He₂³⁺ at a bond length of 15, lowest δg state: a lower bound from the local energy, built term by term

An electron moves around two fixed nuclei on the z axis: A, of charge 2, at z = −7.5, and B, of charge 2, at z = 7.5. Its distances are a from A and b from B. E is the lowest level with angular momentum 2 about the z axis. In atomic units, without the constant Coulomb energy between A and B,
  H = −∇²/2 + V, with V = −2/a − 2/b.
A large variational calculation gives E ≈ −0.355254 (computed), and the continuum for this symmetry starts at 0. The task is to prove a lower bound without a basis set.

Use the prolate spheroidal coordinates λ = (a + b)/15 and μ = (a − b)/15, and let p = λ² − μ², so that λ ≥ 1, −1 ≤ μ ≤ 1 and V = −8λ/(15p). The lowest state is unique and has no nodes beyond those that its symmetry forces, so it is χ times a function of λ and μ that is even in μ, where χ = (x + iy)². As ∇²χ = 0, ∇²(χf) = χΔf, where Δf = ∇²f + 2∇χ·∇f/χ. Then
  |∇λ|² = 4(λ² − 1)/(225p), |∇μ|² = 4(1 − μ²)/(225p), ∇λ·∇μ = 0, Δλ = 8λ/(75p), Δμ = −8μ/(75p).

The local energy of φ = χ exp(−S) is
  W = Hφ/φ = V + ΔS/2 − |∇S|²/2.
For any state ψ of this form, integration by parts gives ⟨ψ|H − W|ψ⟩ = ∫|∇ψ − ψ∇φ/φ|²/2 ≥ 0, so E ≥ inf W (Barta's inequality). Here S must be finite inside the region. It may have cusps, but no kink across a surface, which would add a delta function to W. W is concave in the coefficients of S, so optimizing them is a convex problem with one constraint for each configuration, and only a few constraints are active. Adding a multiple of f to S changes W at the rate Δf/2 − ∇S·∇f. It can raise the best bound by at most its coefficient times the sum of these rates, weighted by the active constraints' Lagrange multipliers. Limits are for ε → 0⁺. Where W diverges, the constraint is that its leading coefficient is not negative, and the rates are those of that coefficient. The rates use the printed coefficients. Multipliers and optimized values are only computed. The multipliers add up to 1, apart from those where W diverges, and negligible ones are left out. “Proved” means that W ≥ the bound, with its denominators cleared, was verified rigorously for all configurations by Bernstein subdivision. Proved bounds are rounded down, and the gaps and their percentages come from the bounds and E as printed.

Start with S = αλ, for which
  W = −2α²(λ² − 1)/(225p) + 4(α − 10)λ/(75p).
With α = 10, E ≥ −0.89 is proved, which leaves a gap of 0.53 to the computed E.
At the optimum, the active constraints are:
  (1) λ = 2, μ = 1 (on the axis, 7.5 from B): W = −2α²/225 + 8α/225 − 16/45, multiplier 1
  (2) λ = 1 + ε, μ = 1 (at B): εW → 2α/75 − 4/15, multiplier 5.3

Each new term comes from a scan of simple ones, with constants sized from the variational wave function. Every candidate in turn is added, with all the coefficients roughly optimized, and one is picked by how much of the gap it closes, with a penalty for a long Δf. The other candidates shown are sampled afterwards, favouring those that gain, but leaving out any that beat it or nearly tie. Pairs of the candidates shown are tried too, though some may be skipped. A pair is kept only if it looks clearly better than those tried that include the term picked and have no tiny coefficient. The search also tries dropping a term that it added earlier, or changing any constant in it. These tries are reported only when they are adopted.

Round 1. About 25 candidates are tried for a term βf, including these:
  f = ln(1 + μ²), Δf = (8(1 − 7μ²)/(1 + μ²) + 16(μ⁴ − μ²)/(1 + μ²)²)/(225p).
  f = 1/(4 + μ) + 1/(4 − μ), Δf = (24μ/(4 + μ)² + 8(1 − μ²)/(4 + μ)³ − 24μ/(4 − μ)² + 8(1 − μ²)/(4 − μ)³)/(225p).
  f = λ/(5 + λ), Δf = (24λ/(5 + λ) + 8(1 − 4λ²)/(5 + λ)² + 8(λ³ − λ)/(5 + λ)³)/(225p).
  f = λμ², Δf = 8(λ − 4λμ²)/(225p).
  f = μ²/λ, Δf = 8(1/λ − μ²/λ³ − 9μ²/λ)/(225p).
  f = μ²/(5 + λ), Δf = (8(1 − 7μ²)/(5 + λ) − 24λμ²/(5 + λ)² + 8μ²(λ² − 1)/(5 + λ)³)/(225p).
  f = ln(λ), Δf = 4(1/λ² + 5)/(225p).
With all the coefficients optimized again:
  f | rates at (1), (2) | weighted sum | best β | bound
  ln(1 + μ²) | −0.018, −0.027 | −0.16 | −4.7 | −0.362
  1/(4 + μ) + 1/(4 − μ) | −0.0013, −0.0019 | −0.011 | −85 | −0.375
  λ/(5 + λ) | −0.015, 0.0037 | 0.0046 | no gain (meaning under about 1% of what is left to gain)
  λμ² | −0.21, −0.027 | −0.35 | −3.3 | −0.463
  μ²/λ | 0.02, −0.08 | −0.40 | −3.8 | −0.389
  μ²/(5 + λ) | −0.0021, −0.0096 | −0.053 | −18 | −0.373
  ln(λ) | −0.073, 0.027 | 0.070 | no gain
Keep ln(1 + μ²), so that S = αλ + β ln(1 + μ²).
With β = −4.65 and α = 5.5, E ≥ −0.3617 is proved, which leaves a gap of 0.0064.
At the optimum, the active constraints are:
  (1) λ = 1.309, μ = 0.54 (5.8 from B): multiplier 0.83
  (2) λ = 1.3, μ = 1 (on the axis, 2.3 from B): W = −2α²/225 + 104α/1035 − 16β/207 − 208/207, multiplier 0.17
Constraint (2) lies on μ = 1, where
  W = −2α²/225 − 4β/(75(λ² − 1)) + 4(α − 10)λ/(75(λ² − 1)).

Round 2. About 25 candidates are tried for a term γf, including these:
  f = ln(1.3 + μ) + ln(1.3 − μ), Δf = (−24μ/(1.3 + μ) − 4(1 − μ²)/(1.3 + μ)² + 24μ/(1.3 − μ) − 4(1 − μ²)/(1.3 − μ)²)/(225p).
  f = ln(λ).
  f = λ², Δf = 8(7λ² − 1)/(225p). It makes ε²W → −8γ²/225 at λ = 1/ε + 1, μ = 0, so γ = 0.
  f = ln(0.5 + λ), Δf = (24λ/(0.5 + λ) − 4(λ² − 1)/(0.5 + λ)²)/(225p).
  f = μ²/(5 + λ).
The rates are left out, because not all their weighted sums are reliable.
With all the coefficients optimized again:
  f | best γ | bound
  ln(1.3 + μ) + ln(1.3 − μ) | 0.13 | −0.3597
  ln(λ) | −0.64 | −0.3596
  ln(0.5 + λ) | −1.3 | −0.3595
  μ²/(5 + λ) | −2.1 | −0.3605
Keep ln(0.5 + λ), so that S = αλ + β ln(1 + μ²) + γ ln(0.5 + λ).
With γ = −1.3, β = −4.63 and α = 6.24, E ≥ −0.3597 is proved, which leaves a gap of 0.0044.
At the optimum, the active constraints are:
  (1) λ = 1.384, μ = 0.54 (6.3 from B): multiplier 0.96
  (2) λ = 1.4, μ = 1 (on the axis, 3.0 from B): multiplier 0.04
  (3) λ = 1 + ε, μ = 1 (at B): εW → 2α/75 − 2β/75 + 4γ/225 − 4/15, multiplier 0.4

Round 3. About 17 candidates are tried for a term δf, including these:
  f = μ⁴, Δf = 16(μ² − 3μ⁴)/(75p).
  f = λμ².
  f = 1/(1.3 + μ) + 1/(1.3 − μ), Δf = (24μ/(1.3 + μ)² + 8(1 − μ²)/(1.3 + μ)³ − 24μ/(1.3 − μ)² + 8(1 − μ²)/(1.3 − μ)³)/(225p).
  f = 1/λ², Δf = −8(1/λ⁴ + 1/λ²)/(75p).
  f = ln(1 + λ + μ) + ln(1 + λ − μ), Δf = (24(λ − μ)/(1 + λ + μ) + 4(μ² − λ²)/(1 + λ + μ)² + 24(λ + μ)/(1 + λ − μ) + 4(μ² − λ²)/(1 + λ − μ)²)/(225p).
  f = ln(1.3 + μ) + ln(1.3 − μ).
  f = ln(0.5 + μ²), Δf = (8(1 − 7μ²)/(0.5 + μ²) + 16(μ⁴ − μ²)/(0.5 + μ²)²)/(225p).
With all the coefficients optimized again:
  f | rates at (1), (2), (3) | weighted sum | best δ | bound
  μ⁴ | 0.021, −0.22, −0.11 | −0.033 | −0.080 | −0.3579
  λμ² | 0.026, −0.18, −0.027 | 0.0070 | no gain
  1/(1.3 + μ) + 1/(1.3 − μ) | 0.037, −0.61, −0.29 | −0.10 | −0.031 | −0.3574
  1/λ² | 0.016, 0.029, −0.053 | −0.0047 | −0.012 | −0.3594
  ln(1 + λ + μ) + ln(1 + λ − μ) | −0.015, −0.0031, 0.053 | 0.0067 | no gain
  ln(1.3 + μ) + ln(1.3 − μ) | −0.017, 0.16, 0.077 | 0.021 | 0.13 | −0.3575
  ln(0.5 + μ²) | 0.0193, −0.0741, −0.0356 | 0.0013 | 0.63 | −0.3591
Keep 1/(1.3 + μ) + 1/(1.3 − μ), so that S = αλ + β ln(1 + μ²) + γ ln(0.5 + λ) + δ(1/(1.3 + μ) + 1/(1.3 − μ)).
With δ = −0.03, γ = −1.33, β = −4.38 and α = 6.23, E ≥ −0.3575 is proved, which leaves a gap of 0.0022.
At the optimum, the active constraints are:
  (1) λ = 1.388, μ = 0.63 (5.7 from B): multiplier 0.65
  (2) λ = 1.385, μ = 0.91 (3.6 from B): multiplier 0.23
  (3) λ = 1, μ = 0.63 (between A and B, 2.8 from B): multiplier 0.12
Constraint (3) lies on λ = 1, where
  W = 4β/(225(1 + μ²)) − 8βμ²/(75(1 + μ²)(1 − μ²)) − 8βμ²/(225(1 + μ²)²) + 4(3α + 2γ − 30)/(225(1 − μ²)) − 16δμ/(3(1 − μ²)(13 − 10μ)²) + 4δμ/(75(1 − μ²)(1.3 + μ)²) + 160δ/(9(13 − 10μ)³) + 4δ/(225(1.3 + μ)³) − 2(2βμ/(1 + μ²) + 100δ/(13 − 10μ)² − δ/(1.3 + μ)²)²/225.

Round 4. About 14 candidates are tried for a term ηf, including these:
  f = 1/(4 + μ) + 1/(4 − μ).
  f = ln(0.5 + λ + μ) + ln(0.5 + λ − μ), Δf = (24(λ − μ)/(0.5 + λ + μ) + 4(μ² − λ²)/(0.5 + λ + μ)² + 24(λ + μ)/(0.5 + λ − μ) + 4(μ² − λ²)/(0.5 + λ − μ)²)/(225p).
  f = ln(0.2 + μ²), Δf = (8(1 − 7μ²)/(0.2 + μ²) + 16(μ⁴ − μ²)/(0.2 + μ²)²)/(225p).
  f = λμ².
  f = 1/λ².
  f = μ⁴.
With all the coefficients optimized again:
  f | rates at (1), (2), (3) | weighted sum | best η | bound
  1/(4 + μ) + 1/(4 − μ) | 0.00051, −0.0019, 0.0013 | 0.000051 | 15 | −0.35707
  ln(0.5 + λ + μ) + ln(0.5 + λ − μ) | −0.023, −0.010, 0.12 | −0.0029 | no gain
  ln(0.2 + μ²) | 0.0091, −0.058, 0.023 | −0.0047 | −0.44 | −0.35606
  λμ² | 0.0161, −0.0886, 0.0725 | −0.0012 | no gain
  1/λ² | 0.0170, 0.0235, −0.177 | −0.0048 | −0.012 | −0.35734
  μ⁴ | 0.023, −0.082, 0.058 | 0.0031 | 0.15 | −0.35720
Keep ln(0.2 + μ²), so that S = αλ + β ln(1 + μ²) + γ ln(0.5 + λ) + δ(1/(1.3 + μ) + 1/(1.3 − μ)) + η ln(0.2 + μ²).
With η = −0.45, δ = −0.08, γ = −1.34, β = −3.385 and α = 6.218, E ≥ −0.35608 is proved, which leaves a gap of 0.00083.
At the optimum, the active constraints are:
  (1) λ = 1.388, μ = 0.84 (4.1 from B): multiplier 0.58
  (2) λ = 1.39, μ = 0.47 (6.9 from B): multiplier 0.26
  (3) λ = 1, μ = 0.47 (between A and B, 4.0 from B): multiplier 0.16

Round 5. Try other constants in the term 1/(1.3 + μ) + 1/(1.3 − μ), written as 1/(1 + k + μ) + 1/(1 + k − μ):
  k = 0.05: −0.35702
  k = 0.1: −0.35667
  k = 1: −0.35553
  k = 2: −0.35542
Keep k = 2, so that S = αλ + β ln(1 + μ²) + γ ln(0.5 + λ) + δ(1/(3 + μ) + 1/(3 − μ)) + η ln(0.2 + μ²).
With η = −0.602, δ = −6.85, γ = −1.34, β = −2.4217 and α = 6.209, E ≥ −0.355424 is proved, which leaves a gap of 0.00017.
At the optimum, the active constraints are:
  (1) λ = 1.389, μ = 0.54 (6.4 from B): multiplier 0.58
  (2) λ = 1.39, μ = 0.84 (4.1 from B): multiplier 0.28
  (3) λ = 1.4, μ = 0 (in the midplane): multiplier 0.08
  (4) λ = 1, μ = 0.84 (between A and B, 1.2 from B): multiplier 0.06
Constraint (3) lies on μ = 0, where
  W = 4(27β + 2δ + 135η)/(6075λ²) + 4(α − 10)/(75λ) + 4γ/(75λ(0.5 + λ)) − 2γ(λ² − 1)/(225λ²(0.5 + λ)²) − 2(α + γ/(0.5 + λ))²(λ² − 1)/(225λ²).

Round 6. About 9 candidates are tried for a term ζf, including these:
  f = 1/λ².
  f = 1/(1.3 + μ) + 1/(1.3 − μ).
  f = λμ².
  f = ln(0.5 + λ + μ) + ln(0.5 + λ − μ).
With all the coefficients optimized again:
  f | rates at (1), (2), (3), (4) | weighted sum | best ζ | bound
  1/λ² | 0.016, 0.021, 0.014, −0.36 | −0.0053 | −0.013 | −0.355372
  1/(1.3 + μ) + 1/(1.3 − μ) | 0.037, −0.034, 0.0083, −0.14 | 0.0042 | 0.0064 | −0.355401
  λμ² | 0.027, −0.044, 0.013, 0.025 | 0.0059 | no gain
  ln(0.5 + λ + μ) + ln(0.5 + λ − μ) | −0.022, −0.017, −0.015, 0.41 | 0.0059 | no gain
Keep 1/λ², so that S = αλ + β ln(1 + μ²) + γ ln(0.5 + λ) + δ(1/(3 + μ) + 1/(3 − μ)) + η ln(0.2 + μ²) + ζ/λ².
With ζ = −0.013, η = −0.602, δ = −6.9, γ = −1.458, β = −2.415 and α = 6.2633, E ≥ −0.355376 is proved, which leaves a gap of 0.00012.

In all, S = 6.2633λ − 2.415 ln(1 + μ²) − 1.458 ln(0.5 + λ) − 6.9(1/(3 + μ) + 1/(3 − μ)) − 0.602 ln(0.2 + μ²) − 0.013/λ²
gives E ≥ −0.355376. The gap is 0.023% of the first one, and 0.034% of the binding energy. Optimized, all the terms give −0.355372, and leaving out one that was added earlier would give:
  without ln(1 + μ²): −0.3598
  without ln(0.5 + λ): −0.35613
  without 1/(3 + μ) + 1/(3 − μ): −0.3594
  without ln(0.2 + μ²): −0.3580